The hyperfine ground state of a donor with 23 nuclei

A spin 1/2, S₁, has H = Σ A S₁·I (model values, MHz) with 1 × ³¹P (I = 1/2, A = 15), 2 × ²⁹Si (I = 1/2, A = 10), 4 × ²⁹Si (I = 1/2, A = 8), 4 × ²⁹Si (I = 1/2, A = 4), 6 × ²⁹Si (I = 1/2, A = 3) and 6 × ²⁹Si (I = 1/2, A = 1). Bound the lowest energy E₀.

Bounds are rounded outwards (lower ones down, upper ones up), term by term in the sums for δ. Errors come from the printed bounds.

E₀ is at least the sum of the minima of H's parts, and for spins a ≤ b a dot product lies between −a(b+1) and ab. Nucleus by nucleus, E₀ ≥ −15×(1/2)×(1/2 + 1) − 2×10×(1/2)×(1/2 + 1) − 4×8×(1/2)×(1/2 + 1) − 4×4×(1/2)×(1/2 + 1) − 6×3×(1/2)×(1/2 + 1) − 6×1×(1/2)×(1/2 + 1) = −80.25.

Call the groups' total spins S₂ to S₇. A star of bonds has no sign problem, so by Perron–Frobenius the ground state has each at its largest size, K = 1/2 for S₂, 2×1/2 = 1 for S₃, 4×1/2 = 2 for S₄, 4×1/2 = 2 for S₅, 6×1/2 = 3 for S₆ and 6×1/2 = 3 for S₇. Lieb–Mattis gives its total spin, S = |1/2 + 1 + 2 + 2 + 3 + 3 − 1/2| = 11. The collinear state gives E₀ ≤ −(1/2)×(15×1/2 + 10×1 + 8×2 + 4×2 + 3×3 + 1×3) = −26.75, and group by group E₀ ≥ −15×(1/2)×(1/2 + 1) − 10×(1/2)×(1 + 1) − 8×(1/2)×(2 + 1) − 4×(1/2)×(2 + 1) − 3×(1/2)×(3 + 1) − 1×(1/2)×(3 + 1) = −47.25.

Slice the couplings into nested layers, each with one coupling to a sum of spins S(…):
  5 S₁·S₂ ≥ −5×(1/2)×(1/2 + 1) = −3.75
  2 S₁·S(2,3) ≥ −2×(1/2)×(3/2 + 1) = −2.5
  4 S₁·S(2,3,4) ≥ −4×(1/2)×(7/2 + 1) = −9
  S₁·S(2,3,4,5) ≥ −1×(1/2)×(11/2 + 1) = −3.25
  2 S₁·S(2…6) ≥ −2×(1/2)×(17/2 + 1) = −9.5
  S₁·S(2…7) ≥ −1×(1/2)×(23/2 + 1) = −6.25
So E₀ ≥ −34.25.

For spin 1/2 and A > 0 the ground state has every group up and the central spin down, mixed with single flip-flops. Its energy is −ΣAK/2 − δ, where the secular equation reads δ = Σ A²K/(2ΣAK + 2δ − A). Here 2ΣAK = 107 and A²K = 15²×1/2 = 112.5, 10²×1 = 100, 8²×2 = 128, 4²×2 = 32, 3²×3 = 27, 1²×3 = 3. The right side falls with δ, so upper and lower bounds alternate, starting from half the largest A:
  δ ≤ 7.5 gives δ ≥ 112.5/107 + 100/112 + 128/114 + 32/118 + 27/119 + 3/121 ≥ 1.051 + 0.892 + 1.122 + 0.271 + 0.226 + 0.024 = 3.586
  δ ≥ 3.586 gives δ ≤ 112.5/99.172 + 100/104.172 + 128/106.172 + 32/110.172 + 27/111.172 + 3/113.172 ≤ 1.135 + 0.96 + 1.206 + 0.291 + 0.243 + 0.027 = 3.862
  δ ≤ 3.862 gives δ ≥ 112.5/99.724 + 100/104.724 + 128/106.724 + 32/110.724 + 27/111.724 + 3/113.724 ≥ 1.1281 + 0.9548 + 1.1993 + 0.289 + 0.2416 + 0.0263 = 3.8391
  δ ≥ 3.8391 gives δ ≤ 112.5/99.6782 + 100/104.6782 + 128/106.6782 + 32/110.6782 + 27/111.6782 + 3/113.6782 ≤ 1.1287 + 0.9554 + 1.1999 + 0.2892 + 0.2418 + 0.0264 = 3.8414
So E₀ ≥ −(107/4 + 3.8414) = −30.5914, and E₀ ≤ −30.5891.

From above, couple spins of sizes a and b to c (a ⊗ b → c), step by step. In a coupled state Sᵢ acts as gᵢS(X) (projection theorem), with g = 1 at first. Joining X to Y adds the energy G times the product S(X)·S(Y), where G = Σ A gᵢgⱼ over the bonds between them:
  Align S(2…6) to 17/2: g = 1/17 for spin 1/2, 2/17 for spin 1, 4/17 for spin 2 and 6/17 for spin 3.
  S₁ with S(2…6), 1/2 ⊗ 17/2 → 8: product (72 − 0.75 − 80.75)/2 = −4.75, G = 15×(1/17) + 10×(2/17) + 8×(4/17) + 4×(4/17) + 3×(6/17) = 101/17, energy −1919/68; g scales by (0.75 − 4.75)/72 = −1/18 and 19/18.
  S(1…6) with S₇, 8 ⊗ 3 → 11: product (132 − 72 − 12)/2 = 24, G = 1×(−1/18) = −1/18, energy −4/3.
So E₀ ≤ −1919/68 − 4/3 = −6029/204, with S = 11.

Diagonalizing 7 states certifies −30.5910 ≤ E₀ ≤ −30.5909 MHz. Measured from the upper end, and relative to the 3.8409 that it gains below the collinear state, the errors are 1293% for nuclei, 434% for groups, 95.3% for layers, 0.013% for δ's lower bound on E₀ and 27% for the coupled state. At total Sᶻ = 11, ⟨Sᶻ⟩ ≈ −0.432 for S₁, 0.479 for S₂, 0.983 for S₃, 1.979 for S₄, 1.995 for S₅, 2.996 for S₆ and 3.000 for S₇.